Particular solutions in a convex pentagon

The vertices are A(3, 0), B(9, 2), C(3, 3), D(1, 2) and E(0, 1), anticlockwise. Enclose the lowest eigenvalues of the continuum −∇² with hard walls.

Bounds are rounded outwards (lower ones down, upper ones up), and the relative error ε is rounded up.

In polar coordinates about a corner, with θ = 0 on the next side and continuous across the polygon, write [ν] = J_ν(1.41r) sin νθ. If ν is a multiple of 180°/angle, this vanishes on both adjacent sides. The sum u of the terms below solves −∇²u = 1.41²u exactly, and is fitted to be small on the walls. Every fit starts from an accurate finite-element estimate of the level.

corner | angle | terms | r, θ at (3.5, 1.5) | value there
A | 143.13° | 1.29[1.258] + 0.09[2.515] − 0.43[3.773] + 0.64[5.030] | 1.581, 53.1° | 0.67151
B | 27.90° | −1.23[6.452] | 5.523, 14.7° | −0.42181
C | 143.97° | 1.49[1.250] − 0.44[2.500] − 0.18[3.751] − 0.89[5.001] | 1.581, 81.9° | 0.85206
D | 161.57° | 0.45[1.114] − 0.03[2.228] + 0.45[3.342] + 0.44[4.456] + 0.51[5.571] | 2.550, 123.7° | 0.15825
E | 63.43° | −0.79[2.838] | 3.536, 26.6° | −0.25717

side | u at its midpoint, corner by corner | proved bound on its size along the side
AB | 0.0071 − 0.1615 + 0.1515 = −0.0029 | 0.018
BC | −0.157 + 0.008 + 0.155 = 0.006 | 0.022
CD | 0.2182 − 0.0863 − 0.1288 = 0.0031 | 0.0082
DE | −0.1982 + 0.2919 − 0.0987 = −0.0050 | 0.011
EA | 0.0619 − 0.2571 + 0.1905 = −0.0047 | 0.016

On the disc of radius 1.25 about (3.5, 1.5), the angular mean of u is 1.0028 J₀(1.41r), whose square integrates to 1.0028²π×1.25²(J₀² + J₁²), with J₀ = 0.3618 and J₁ = 0.5806 at the rim. So ‖u‖ ≥ 1.51. Then ε = (wall maximum)√area/‖u‖ ≤ 0.022√14/1.51 ≤ 0.055, and Moler–Payne puts a level between 1.41²/(1 ± ε), in [1.88, 2.11]. It is λ₁, since finite elements prove λ₂ ≥ 3.44. Longer sums, with the wavenumber refitted, give:

terms | relative error ε | lower | upper | time
16 | 0.030 | 1.93 | 2.06 | 0.2 s
24 | 0.0055 | 1.989 | 2.012 | 0.3 s
32 | 0.00040 | 1.9995 | 2.0012 | 0.4 s
40 | 7.2×10⁻⁵ | 2.00023 | 2.00053 | 0.5 s
48 | 9.2×10⁻⁶ | 2.000358 | 2.000395 | 0.6 s

With one corner left out and all 32 terms placed at the others, ε is 0.053 without C (ν = 1.250), 0.048 without A (ν = 1.258), 0.014 without D (ν = 1.114), 0.0012 without E (ν = 2.838) and 0.00043 without B (ν = 6.452).

Higher levels are enclosed in the same way, and numbered by finite-element bounds on their neighbours.

level | the one before ≤ | the next ≥ | ε, 48 terms | enclosure
2 | 2.01 | 5.00 | 2.7×10⁻⁵ | 3.47898 to 3.47918
3 | 3.48 | 6.35 | 0.00028 | 5.0663 to 5.0693
4 | 5.07 | 6.75 | 0.00066 | 6.4513 to 6.4599